Which solvable potential comes closest to a potential that changes its power?

In the continuum in three dimensions, H = −∇² + V(r) (ħ = 1, mass ½), with V(r) = 4(1 + r²)^(3/4). With n radial nodes, bound the levels (n = 0, ℓ = 3), (n = 0, ℓ = 4), (n = 0, ℓ = 6) and (n = 2, ℓ = 3) by pointwise comparison with solvable potentials. Errors, in brackets, are relative to the kinetic energy.

Bounds are rounded outwards (lower ones down, upper ones up). Errors and the gap come from the printed numbers.

Let U be V plus the centrifugal term. If U − W ≥ c everywhere, min–max puts each level above c plus W's level, and U − W ≤ c puts it below. Each c is proved in interval arithmetic, for rounded parameters. Only some of the forms tried are listed. On each side the last is the best, leaving aside any that barely improves on a simpler one. Errors are measured from the middle of the node count's interval.

For n = 0, ℓ = 3, U = 4(1 + r²)^(3/4) + 12/r², and a validated node count gives 17.9232 < E < 17.9233, with a kinetic energy near 6.46.
- The Coulomb form, W = s(s − 1)/r² − b/r, has the level −b²/(2n + 2s)². With s = 4 and b = 19.4: W = 12/r² − 19.4/r and U − W ≥ 22.477, tightest at r ≈ 1.7. Adding −(19.4/8)² ≈ −5.881 gives E ≥ 16.59 (21%).
- The Pöschl–Teller form, W = α²s(s − 1)/sinh²(αr) − α²b(b + 1) sech²(αr), has the level −α²(b − s − 2n)² if b > s + 2n. With α = 0.19, s = 3.95 and b = 42.4: W = 0.42065525/sinh²(0.19r) − 66.429776 sech²(0.19r) and U − W ≥ 71.2816, tightest at r ≈ 1.2. Adding −(0.19·38.45)² ≈ −53.3703 gives E ≥ 17.911 (0.19%).
- From below, the search found no gain from moving s away from 4 in the Coulomb form.
- The oscillator form, W = s(s − 1)/r² + b²r², has the level b(4n + 2s + 1). With s = 4 and b = 1.45: W = 12/r² + 2.1025r² and U − W ≤ 5.008, tightest at r ≈ 1.8. Adding 1.45·9 ≈ 13.050 gives E ≤ 18.06 (2.1%).
- The trigonometric Rosen–Morse form, W = s(s − 1)α²/sin²(αr) − bα cot(αr), has the level −b²/(2n + 2s)² + α²(n + s)² inside a wall at π/α. With α = 0.66, s = 5.11 and b = 17.7: W = 9.14851476/sin²(0.66r) − 11.682 cot(0.66r) and U − W ≤ 9.6262, tightest at r ≈ 1.3 and 2.1. Adding 3.3726² − (17.7/10.22)² ≈ 8.3750 gives E ≤ 18.002 (1.2%).
- From above, the search found no gain from moving s away from 4 in the oscillator form.
The gap is 1.4%. This is how far the two best curves lie from U:
r | 0.93 | 1.3 | 1.7 | 2.2 | 2.6
probability inside r | 2% | 16% | 50% | 87% | 97%
Pöschl–Teller, below | 0.041 | 0.001 | 0.010 | 0.005 | 0.034
trigonometric Rosen–Morse, above | 0.365 | 0.010 | 0.039 | 0.004 | 0.306

For n = 0, ℓ = 4, U = 4(1 + r²)^(3/4) + 20/r², and a validated node count gives 20.79016 < E < 20.79017, with a kinetic energy near 7.74.
- Coulomb, with s = 5 and b = 27: W = 20/r² − 27/r and U − W ≥ 26.79, tightest at r ≈ 1.9. Adding −(27/10)² ≈ −7.290 gives E ≥ 19.50 (17%).
- Pöschl–Teller, with α = 0.18, s = 4.94 and b = 46.7: W = 0.63062064/sinh²(0.18r) − 72.173916 sech²(0.18r) and U − W ≥ 77.28289, tightest at r ≈ 2.3. Adding −(0.18·41.76)² ≈ −56.50228 gives E ≥ 20.7806 (0.12%).
- Oscillator, with s = 5 and b = 1.42: W = 20/r² + 2.0164r² and U − W ≤ 5.31, tightest at r ≈ 2.0. Adding 1.42·11 ≈ 15.620 gives E ≤ 20.93 (1.8%).
- Trigonometric Rosen–Morse, with α = 0.59, s = 6.29 and b = 23.4: W = 11.58271421/sin²(0.59r) − 13.806 cot(0.59r) and U − W ≤ 10.5368, tightest at r ≈ 1.4 and 2.3. Adding 3.7111² − (23.4/12.58)² ≈ 10.3123 gives E ≤ 20.850 (0.77%).

For n = 0, ℓ = 6, U = 4(1 + r²)^(3/4) + 42/r², and a validated node count gives 26.36519 < E < 26.36520, with a kinetic energy near 10.2.
- Coulomb, with s = 7 and b = 43.1: W = 42/r² − 43.1/r and U − W ≥ 34.6, tightest at r ≈ 2.2. Adding −(43.1/14)² ≈ −9.48 gives E ≥ 25.1 (12%).
- Pöschl–Teller, with α = 0.15, s = 6.89 and b = 64.7: W = 0.91309725/sinh²(0.15r) − 95.642775 sech²(0.15r) and U − W ≥ 101.55246, tightest at r ≈ 1.8. Adding −(0.15·57.81)² ≈ −75.19491 gives E ≥ 26.3575 (0.075%).
- Oscillator, with s = 7 and b = 1.37: W = 42/r² + 1.8769r² and U − W ≤ 5.961, tightest at r ≈ 2.3. Adding 1.37·15 ≈ 20.550 gives E ≤ 26.52 (1.5%).
- Trigonometric Rosen–Morse, with α = 0.47, s = 9.06 and b = 43: W = 16.13091324/sin²(0.47r) − 20.21 cot(0.47r) and U − W ≤ 13.9037, tightest at r ≈ 1.9 and 2.8. Adding 4.2582² − (43/18.12)² ≈ 12.5008 gives E ≤ 26.405 (0.39%).

For n = 2, ℓ = 3, U = 4(1 + r²)^(3/4) + 12/r², and a validated node count gives 28.6369 < E < 28.6370, with a kinetic energy near 11.2.
- Coulomb, with s = 4 and b = 34.6: W = 12/r² − 34.6/r and U − W ≥ 30.65, tightest at r ≈ 2.1. Adding −(34.6/12)² ≈ −8.31 gives E ≥ 22.3 (57%).
- Pöschl–Teller, with α = 0.16, s = 3.95 and b = 58.4: W = 0.298304/sinh²(0.16r) − 88.805376 sech²(0.16r) and U − W ≥ 93.7431, tightest at r ≈ 1.0 and 3.1. Adding −(0.16·50.45)² ≈ −65.1572 gives E ≥ 28.585 (0.46%).
- Oscillator, with s = 4 and b = 1.35: W = 12/r² + 1.8225r² and U − W ≤ 6.283, tightest at r ≈ 2.5. Adding 1.35·17 ≈ 22.950 gives E ≤ 29.24 (5.4%).
- Trigonometric Rosen–Morse, with α = 0.55, s = 5.56 and b = 27: W = 7.669464/sin²(0.55r) − 14.85 cot(0.55r) and U − W ≤ 14.95, tightest at r ≈ 1.1 and 3.1. Adding 4.158² − (27/15.12)² ≈ 14.1002 gives E ≤ 29.06 (3.8%).

By these comparisons, the step from (n = 0, ℓ = 6) up to (n = 2, ℓ = 3) is between 2.18 and 2.71, which proves their order.